Certifying the spin gap of a C₉H₉ radical with one pentagon in the Hubbard model

The molecule is C₉H₉, with the SMILES [CH2]C=CC=C1C=CC=C1. Its nine carbons, numbered in that order, have one π orbital each, and the nine bonds are 1–2–…–9 and 5–9. The Hamiltonian is H = −t Σ hᵢⱼ + U Σ nᵢ↑nᵢ↓, where hᵢⱼ = Σσ (c†ᵢσ cⱼσ + h.c.) hops along a bond. Here t = 1 and U = 2, so energies are in units of t.

For nine π electrons in this finite lattice model, E(S) is the lowest energy with total spin S. Which spin lies lowest, and by how much?

Bounds are rounded outwards (lower ones down, upper ones up). Gaps and percentages come from the rounded numbers.

The Hückel levels are −2.170, −1.618, −1, −0.618, −0.311, 0.618, 1.481, 1.618 and 2, so nine free electrons leave an open shell, with one in the orbital at −0.311. Atom by atom, the frontier orbital is (0.51, 0.16, −0.46, −0.30, 0.37, 0.21, −0.30, −0.30, 0.21) at −0.311. The odd ring on atoms 5, 6, 7, 8 and 9 puts the graph outside Lieb's theorem. The table has the first four of the five possible spins.

S | multiplets | free electrons | E(S) ≤ (numerical eigenvector)
1/2 | 8,820 | −11.12 | −7.325
3/2 | 5,760 | −9.89 | −6.531
5/2 | 1,215 | −7.41 | −4.749
7/2 | 80 | −4.17 | −2.737

The trial states suggest Δ = E(3/2) − E(1/2) ≈ 0.794, but a positive lower bound on Δ needs a lower bound on E(3/2) above −7.325. We minimize ⟨H⟩ over moments for which ⟨A†B⟩ is a positive semidefinite matrix, and verify the dual solution in interval arithmetic. The sector enters as ⟨A†Z⟩ = 0 for Z = Σnᵢ − 9 and the total Sᶻ − S and S⁺, which annihilate a multiplet's top state. Moments are averaged over the symmetry (6↔9, 7↔8). Rung 0 draws A and B from 1, cᵢσ, nᵢ, nᵢ↑nᵢ↓, cᵢ↑cᵢ↓ and the spins Sᵢ, and each later rung adds a family, all together with adjoints, spin-rotated images and i ↔ j.

rung | added | moments | seconds | E(1/2) ≥ | E(3/2) ≥ | Δ ≥ | Δ ≤
0 | – | 327 and 327 | 0.4 | −10.969 | −9.755 | −2.430 | 4.438
1 | nᵢ↓cᵢ↑ on the 9 atoms | 467 and 467 | 0.6 | −7.832 | −6.929 | 0.396 | 1.301
2 | Sᶻᵢcⱼ↑ + S⁻ᵢcⱼ↓ on the 9 bonds | 946 and 946 | 2.5 | −7.545 | −6.710 | 0.615 | 1.014
3 | Sᶻᵢcₖ↑ + S⁻ᵢcₖ↓ on the 10 pairs i, k two bonds apart | 1789 and 1789 | 12 | −7.446 | −6.669 | 0.656 | 0.915
4 | nᵢcⱼ↑ on the 9 bonds | 2727 and 2727 | 35 | −7.430 | −6.633 | 0.692 | 0.899
5 | c†ⱼ↓cᵢ↑cᵢ↓ on the 9 bonds | 3892 and 3892 | 69 | −7.394 | −6.600 | 0.725 | 0.863

Rung 1 is the first to prove Δ > 0, and the last bracket is 17% as wide as the expected gap. For the other spins, rung 1 without the condition on S⁺ gives E(S) ≥ −5.235 for all S ≥ 5/2. So the ground state is a doublet, and these bounds put every other spin at least 0.725 higher. The differences of each rung's two lower bounds, 0.903, 0.835, 0.777, 0.797 and 0.794 from rung 1 on, are only estimates. At rung 3, a rotation-invariant mixture with only ⟨S²⟩ ≥ 15/4 has 851 moments and gives E(3/2) ≥ −7.445, a loss of 0.776. Keeping Sᶻ = 3/2 but dropping the condition on S⁺ gives −6.669, with no loss at these digits.

Some uncertified moments at rung 5, beside the symmetry-averaged trial states', are:

moment | S = 1/2, optimum | S = 1/2, trial | S = 3/2, optimum | S = 3/2, trial
⟨Sᶻ₁⟩ | 0.155 | 0.178 | 0.336 | 0.343
⟨Sᶻ₂⟩ | −0.036 | −0.052 | 0.041 | 0.023
⟨Sᶻ₃⟩ | 0.130 | 0.163 | 0.159 | 0.163
⟨Sᶻ₄⟩ | −0.016 | −0.037 | 0.227 | 0.245
⟨Sᶻ₅⟩ | 0.094 | 0.130 | 0.005 | −0.032
⟨Sᶻ₆⟩ | 0.023 | −0.010 | 0.266 | 0.294
⟨Sᶻ₇⟩ | 0.064 | 0.069 | 0.100 | 0.085
⟨h₁₂⟩ | 1.458 | 1.477 | 1.003 | 1.020
⟨h₂₃⟩ | 1.044 | 1.036 | 1.329 | 1.379
⟨h₃₄⟩ | 1.230 | 1.211 | 0.810 | 0.734
⟨h₄₅⟩ | 1.140 | 1.181 | 1.122 | 1.166
⟨h₅₆⟩ | 0.887 | 0.843 | 0.945 | 0.959
⟨h₆₇⟩ | 1.373 | 1.486 | 0.837 | 0.776
⟨h₇₈⟩ | 0.923 | 0.833 | 1.349 | 1.466
electrons per orbital at −1.618 | 1.943 | 1.941 | 1.927 | 1.928
electrons per orbital at −1.000 | 1.885 | 1.889 | 1.799 | 1.873
electrons per orbital at −0.618 | 1.769 | 1.905 | 1.091 | 1.010
electrons per orbital at −0.311 | 1.098 | 1.001 | 1.053 | 1.055
electrons per orbital at 0.618 | 0.165 | 0.134 | 0.921 | 0.970

For other values of U the first rungs give these lower bounds on Δ.

U | E(1/2) ≤ | E(3/2) ≤ | difference | rung 1 | rung 2 | rung 3
1 | −9.048 | −8.051 | 0.997 | 0.857 | 0.931 | 0.951
4 | −4.961 | −4.442 | 0.519 | −0.182 | 0.219 | 0.282
8 | −2.823 | −2.532 | 0.291 | −0.345 | 0.038 | 0.113
16 | −1.469 | −1.318 | 0.151 | −0.207 | 0.002 | 0.068